Two qubits with Heisenberg exchange, and one mode with longitudinal coupling

With Pauli matrices X, Y, Z and an untruncated oscillator a, in units of a's quantum,
H = Z₁ + Z₂ − 0.5(X₁X₂ + Y₁Y₂ + Z₁Z₂) + a†a + (Z₁ − Z₂)(a + a†).
Bound the ground energy E from below, by sums of squares and by constraints on the ground state's moments.

Bounds are rounded outwards (lower ones down, upper ones up). Gaps and percentages come from the printed numbers, unless stated otherwise.

H is real and commutes with Z₁Z₂ and the relabelling (2 → 1, 1 → 2, a → −a). A Ritz state with up to 25 quanta gives E ≤ −3.56746, which is S ≈ 1.07 below the uncoupled level at −2.500. Dropping the square A†A with A = Z₁ − Z₂ + a leaves −2 + Z₁ + Z₂ − 0.5(X₁X₂ + Y₁Y₂) + 1.5Z₁Z₂, so E ≥ −4.5000, a gap of 0.87 S.

Any other squares A†A may be dropped too, if what remains acts on the qubits alone. Letting A combine a, a† and qubit operators of the same symmetry gives −3.7611, closing 79% of that gap. Further terms in A, the best pair first, with the runners-up in brackets:
X₁X₂a and X₁X₂a†: −3.6246, 94% closed (in their place, the pair with Y₁Y₂a would reach about −3.6246 and that with (Z₁a + Z₂a) −3.7611).

Rounded, such a certificate is H = R + Σ Qᵢⱼvᵢ†vⱼ, with Q positive semidefinite and given by its lower triangle:
v = (Z₁ − Z₂, i(X₁Y₂ − Y₁X₂), a, a†, X₁X₂a, X₁X₂a†),
Q = [0.511; 0.131, 0.511; 0.467, 0.033, 0.474; 0.033, 0.033, 0, 0.026; 0.033, 0.467, −0.026, 0, 0.474; 0.033, 0.033, 0, 0.026, 0, 0.026].
Expanding reproduces H's terms with oscillators, here up to adjoints and relabelling:
Z₁a: 0.467 + 0.033 + 0.467 + 0.033 = 1
a†a: 0.474 + 0.026 + 0.474 + 0.026 = 1
iX₁Y₂a: −0.033 + 0.033 − 0.033 + 0.033 = 0
X₁X₂a†a: −2·0.026 + 2·0.026 = 0
What remains is R = −2.096 + Z₁ + Z₂ − 0.028X₁X₂ + 0.024Y₁Y₂ + 1.544Z₁Z₂, whose lowest eigenvalue gives E ≥ −3.644. This short version closes 92% of the first gap.

Allowing every A that is linear in the oscillator is the same as minimizing ⟨H⟩ over moments of degree 2 with all ⟨A†A⟩ ≥ 0, and gives −3.6246. An eigenstate also has ⟨[H, O]⟩ = 0, which that optimum violates. For example, with shares from unrounded bounds:
[H, Z₁a] = −1 + Z₁Z₂ − Z₁a − i(X₁Y₂a − Y₁X₂a) has the mean 0.19. Imposed alone, it closes 61% of what is left.
[H, iX₁Y₂a] = −X₁X₂ − Y₁Y₂ − Z₁a + Z₂a + 2(X₁X₂a − Y₁Y₂a) − iX₁Y₂a − 2(X₁X₂a² + X₁X₂a†a + Y₁Y₂a² + Y₁Y₂a†a) has the mean −0.19. Imposed alone, it closes under 1% of what is left.
A ground state has ⟨O†[H, O]⟩ ≥ 0 as well, since O cannot lower its energy. One case limits the fourth moment:
O = a²: ⟨2(Z₁a†²a − Z₂a†²a) + 2a†²a²⟩ ≤ 0.

In the table O runs over the products whose commutator fits the degree, and ⟨Oᵢ†[H, Oⱼ]⟩ is a positive matrix.
constraints | moments | lower bound | gap/S | time
degree 2: squares | 17 | −3.6246 | 0.053 | 10 ms
and [H, O] | 17 | −3.5746 | 0.0067 | 10 ms
and O†[H, O] | 17 | −3.5746 | 0.0067 | 30 ms
degree 4: squares alone | 38 | −3.6245 | 0.053 | 40 ms
and O†[H, O] for O = a² | 38 | −3.5772 | 0.0091 | 30 ms
and [H, O] | 38 | −3.5695 | 0.0019 | 40 ms
and O†[H, O] | 38 | −3.56785* | 3.6e-4 | 60 ms
*Proved, but the solver was too inaccurate to tell whether these constraints give more.
Squares of degree 4 alone gain nothing beyond numerical accuracy, as their quartic terms cannot cancel. The solver's residuals are bounded with the ground state's ‖aᵏψ‖ ≤ 2ᵏ, which follows from taking those powers for O. Maximizing ⟨H⟩ under the last row's constraints gives E ≤ −2.49 with no trial state.

With ⟨H⟩ held below the Ritz bound, the sixth row encloses these moments of the equal mixture of ground states:
moment | first row's optimum (uncertified) | proved
⟨Z₁⟩ | within 1e-4 of 0 | [−0.002, 0.001]
⟨X₁X₂⟩ | 0.187 | [0.134, 0.144]
⟨Y₁Y₂⟩ | 0.187 | [0.134, 0.144]
⟨Z₁Z₂⟩ | −1.000 | [−1.000, −0.996]
⟨Z₁a⟩ | −1.938 | [−1.97, −1.93]
⟨a²⟩ | 3.877 | [3.87, 3.93]
⟨a†a⟩ | 3.815 | [3.83, 3.92]